A Schur complement for the transverse-field Ising model on a strip of three triangles

The bonds ⟨ij⟩ are 1–2, 1–3, 2–3, 2–4, 3–4, 3–5, 4–5. With Pauli matrices, H = Σ J ZᵢZⱼ − Σ h Xᵢ. Enclose the lowest eigenvalue E₀ for
  (a) J = −1; h = 1
  (b) J = −1 on 1–3, 2–4, 3–5 and 1 elsewhere; h = 4 on site 3, 1 on sites 1, 5 and 2 elsewhere

Bounds, including intermediate ones, are rounded outwards (lower ones down, upper ones up). Percentages come from the rounded numbers as printed.

(a) No off-diagonal element is positive, so by Perron–Frobenius some ground state is nonnegative and has every symmetry. Up to the site permutation (1 5)(2 4), and flipping all spins, the amplitudes (with their weights) are ψ₁ on ↑↑↑↑↑ (2), ψ₂ on ↓↑↑↑↑ (4), ψ₃ on ↑↓↑↑↑ (4), ψ₄ on ↑↑↓↑↑ (2), ψ₅ on ↓↓↑↑↑ (4), ψ₆ on ↓↑↓↑↑ (4), ψ₇ on ↓↑↑↓↑ (4), ψ₈ on ↓↑↑↑↓ (2), ψ₉ on ↑↓↓↑↑ (4), ψ₁₀ on ↑↓↑↓↑ (2). The weight w counts the configurations that share an amplitude. H is symmetric for the squared norm Σ wψ², and ⟨H⟩ = Σ wψ(Hψ)/Σ wψ². On the amplitudes, H acts as
  (Hψ)₁ = −7ψ₁ − 2ψ₂ − 2ψ₃ − ψ₄
  (Hψ)₂ = −ψ₁ − 3ψ₂ − ψ₅ − ψ₆ − ψ₇ − ψ₈
  (Hψ)₃ = −ψ₁ − ψ₃ − ψ₅ − ψ₇ − ψ₉ − ψ₁₀
  (Hψ)₄ = −ψ₁ + ψ₄ − 2ψ₆ − 2ψ₉
  (Hψ)₅ = −ψ₂ − ψ₃ − 2ψ₅ − ψ₆ − ψ₉
  (Hψ)₆ = −ψ₂ − ψ₄ − ψ₅ + ψ₆ − ψ₇ − ψ₁₀
  (Hψ)₇ = −ψ₂ − ψ₃ − ψ₆ + 2ψ₇ − ψ₉
  (Hψ)₈ = −2ψ₂ + ψ₈ − 2ψ₉ − ψ₁₀
  (Hψ)₉ = −ψ₃ − ψ₄ − ψ₅ − ψ₇ − ψ₈ + 3ψ₉
  (Hψ)₁₀ = −2ψ₃ − 2ψ₆ − ψ₈ + ψ₁₀

Single out ψ₁, which has the lowest diagonal entry. Call its index a, and write Hₐₖ for the coefficient of ψₖ in (Hψ)ₐ. The block Q of the other amplitudes has no positive off-diagonal element. So for any positive vector u, it exceeds the diagonal matrix of the ratios dₖ = (Qu)ₖ/uₖ by a sum of squares. Eliminating those amplitudes then proves H ≥ E, if E is below every dₖ and Σₖ HₐₖHₖₐ/(dₖ − E) ≤ Hₐₐ − E. With u = (1, …, 1) the ratios are −7, −5, −3, −6, −4, −2, −4, −2, −4, and E = −8.82 passes:
  2/(−7 + 8.82) + 2/(−5 + 8.82) + 1/(−3 + 8.82) ≤ 1.7943 ≤ −7 + 8.82 = 1.82.

With u = (3, 2, 2, 2, 1, 1, 1, 1, 1) the ratios are −14/3, −7/2, −1, −11/2, −8, −5, −8, −5, −6, and E = −8.15 passes:
  2/(−14/3 + 8.15) + 2/(−7/2 + 8.15) + 1/(−1 + 8.15) ≤ 1.1442 ≤ −7 + 8.15 = 1.15.

For an upper bound, ψ = (30, 8, 5, 4, 3, 2, 2, 2, 1, 2) has Hψ = (−240, −63, −43, −32, −22, −17, −12, −18, −13, −14) and ⟨H⟩ = (−14400 − 2016 − 860 − 256 − 264 − 136 − 96 − 72 − 52 − 56)/(1800 + 256 + 100 + 32 + 36 + 16 + 16 + 8 + 4 + 8) = −8. Second-order perturbation theory, Hₐₐ − Σₖ HₐₖHₖₐ/(Hₖₖ − Hₐₐ), gives −7 − 1/2 − 1/3 − 1/8 ≈ −7.958, provably too high.

Hence −8.15 ≤ E₀ ≤ −8, a gap of 15% of the trial energy's depth below the best unsymmetrized configuration (at −7). Numerically (uncertified) E₀ ≈ −8.0106, so the lower bound has 93% of the slack.

(b) Now
  (Hψ)₁ = ψ₁ − 2ψ₂ − 4ψ₃ − 4ψ₄
  (Hψ)₂ = −ψ₁ + ψ₂ − 2ψ₅ − 4ψ₆ − 2ψ₇ − ψ₈
  (Hψ)₃ = −2ψ₁ − ψ₃ − ψ₅ − ψ₇ − 4ψ₉ − 2ψ₁₀
  (Hψ)₄ = −4ψ₁ + ψ₄ − 2ψ₆ − 4ψ₉
  (Hψ)₅ = −2ψ₂ − ψ₃ − ψ₅ − 2ψ₆ − ψ₉
  (Hψ)₆ = −4ψ₂ − ψ₄ − 2ψ₅ − 3ψ₆ − 2ψ₇ − ψ₁₀
  (Hψ)₇ = −2ψ₂ − ψ₃ − 2ψ₆ − 5ψ₇ − ψ₉
  (Hψ)₈ = −2ψ₂ + ψ₈ − 4ψ₉ − 4ψ₁₀
  (Hψ)₉ = −4ψ₃ − 2ψ₄ − ψ₅ − ψ₇ − 2ψ₈ + 3ψ₉
  (Hψ)₁₀ = −4ψ₃ − 2ψ₆ − 4ψ₈ − 7ψ₁₀

Single out ψ₁₀. With u = (10, 11, 15, 10, 8, 16, 13, 17, 10) the ratios are −56/5, −122/11, −32/5, −51/5, −87/8, −9, −144/13, −45/17, −21/2, and E = −11.33 passes:
  8/(−32/5 + 11.33) + 2/(−9 + 11.33) + 16/(−45/17 + 11.33) ≤ 4.3238 ≤ −7 + 11.33 = 4.33.

For an upper bound, ψ = (5, 6, 8, 5, 4, 9, 7, 10, 5, 21) has Hψ = (−59, −67, −91, −53, −47, −99, −78, −106, −58, −237) and ⟨H⟩ = (−590 − 1608 − 2912 − 530 − 752 − 3564 − 2184 − 2120 − 1160 − 9954)/(50 + 144 + 256 + 50 + 64 + 324 + 196 + 200 + 100 + 882) ≤ −11.1977. Second-order perturbation theory gives −7 − 4/3 − 1/2 − 2 ≈ −10.833, provably too high.

Hence −11.33 ≤ E₀ ≤ −11.1977, a gap of 3.2% of the trial energy's depth below the best unsymmetrized configuration (at −7). Numerically E₀ ≈ −11.2041, so the lower bound has 95% of the slack.